Consistent marginals for the spin-(1, ½, ½, 1) Heisenberg dimer–plaquette chain

Each cell n ∈ ℤ has spins aₙ, bₙ, cₙ and dₙ of lengths 1, ½, ½ and 1 (ħ = 1), and

H = Σₙ [aₙ·bₙ + aₙ·cₙ + bₙ·dₙ + cₙ·dₙ − 1.5 bₙ·cₙ + 1.5 dₙ·aₙ₊₁].

Bound the ground-state energy per cell, e, by requiring a cluster's density matrix to look translation invariant.

Gaps and percentages come from the printed, rounded numbers.

On the consecutive sites c₁, d₁, a₂, b₂, c₂, d₂, a₃ (written c₁…a₃), sharing each term equally among its copies gives

K = a₂·b₂ + a₂·c₂ + b₂·d₂ + (1/2) (c₁·d₁ + c₂·d₂) − (3/2) b₂·c₂ + (3/4) (d₁·a₂ + d₂·a₃),

whose translates add up to H. The lowest sectors of K begin at −5.541 for total spin ½ (30 multiplets), −5.000 for 3/2 (42) and −3.867 for 5/2 (34). So e ≥ −5.541 (bounds are verified and rounded outwards). Averaged over translations, the true state has the same reduced density matrix (marginal) on c₁d₁a₂ and c₂d₂a₃, and minimizing ⟨K⟩ under that condition raises the bound to −5.425. To see what matters, each row below requires one more operator to have the same mean on all its copies in the cluster. Each was picked for its gain and simplicity, from up to 13 tried at that step.

operator | copies' means in the previous optimal density matrix | e ≥ | part of the full gain so far
cₙ·dₙ | −0.93, −0.56 | −5.426 | 99%

The multipliers of these conditions add terms that cancel between translates. Rounded, they give the certificate

K′ = a₂·b₂ + a₂·c₂ + b₂·d₂ + c₂·d₂ − 1.5 b₂·c₂ + 0.75 d₁·a₂ + 0.75 d₂·a₃.

The cluster also holds c₁, which this operator leaves free but the sectors count. The lowest sectors of K′ begin at −5.4254 for total spin ½, −5.4254 for 3/2 and −4.307 for 5/2. So e ≥ −5.426. The full −5.425 uses all the conditions, in a separate certificate.

Matrix-product states of bond dimension χ give e ≤ −4.885 (χ = 2), −5.209 (χ = 4), −5.299 (χ = 8) and −5.305 (χ = 16 to 32). The best product state found has −3.875, so the correlation energy is about 1.430. The table's three lower bounds impose no condition, equal means for the terms of H, and equal marginals. The gap from the third to −5.305 is given relative to the correlation energy.

best cluster tried of each length | states | no condition | terms of H | marginals | gap | time
a₁…a₂ | 108 | −5.914 | −5.914 | −5.914 | 43% | 0.2 s
d₁…a₃ | 324 | −5.426 | −5.426 | −5.426 | 8.5% | 0.2 s
c₁…a₃ | 648 | −5.541 | −5.426 | −5.425 | 8.4% | 0.3 s
a₁…d₂ | 1296 | −5.758 | −5.426 | −5.425 | 8.4% | 0.5 s
a₁…a₃ | 3888 | −5.477 | −5.369 | −5.367 | 4.3% | 2 s
b₁…c₃ | 5184 | −5.385 | −5.354 | −5.353 | 3.4% | 4 s

Hence −5.353 ≤ e ≤ −5.305. The lower bound comes from the marginals on b₁…c₃, by a separate certificate that is not printed. On b₁…c₃, operators outside H close 2% of the gap left at −5.354.

uncertified mean | optimum on 7 spins | on 10 | trial state
aₙ·bₙ | −0.691 | −0.683 | −0.671
aₙ·cₙ | −0.691 | −0.683 | −0.671
bₙ·dₙ | −0.691 | −0.683 | −0.671
cₙ·dₙ | −0.691 | −0.683 | −0.671
bₙ·cₙ | 0.250 | 0.250 | 0.250
dₙ·aₙ₊₁ | −1.523 | −1.496 | −1.499

The optimum has entropy 1.00 bits on c₁…a₃ but 1.99 on c₁d₁a₂, a drop that no translation-invariant state can have. On b₁…c₃ the drop is 0.55 bits.

With coefficient g on O = dₙ·aₙ₊₁, equal marginals within b₁…c₃ and freshly optimized trial states with χ ≤ 16 give:

g | e ≥ | e ≤ | product state | gap | ⟨O⟩ at the optimum | in the trial state
0.375 | −3.803 | −3.759 | −2.750 | 4.4% | −1.224 | −1.190
0.75 | −4.285 | −4.236 | −3.125 | 4.4% | −1.340 | −1.338
1.5 | −5.353 | −5.305 | −3.875 | 3.4% | −1.496 | −1.499
2.25 | −6.519 | −6.474 | −4.625 | 2.4% | −1.610 | −1.613
3 | −7.761 | −7.718 | −5.375 | 1.8% | −1.697 | −1.701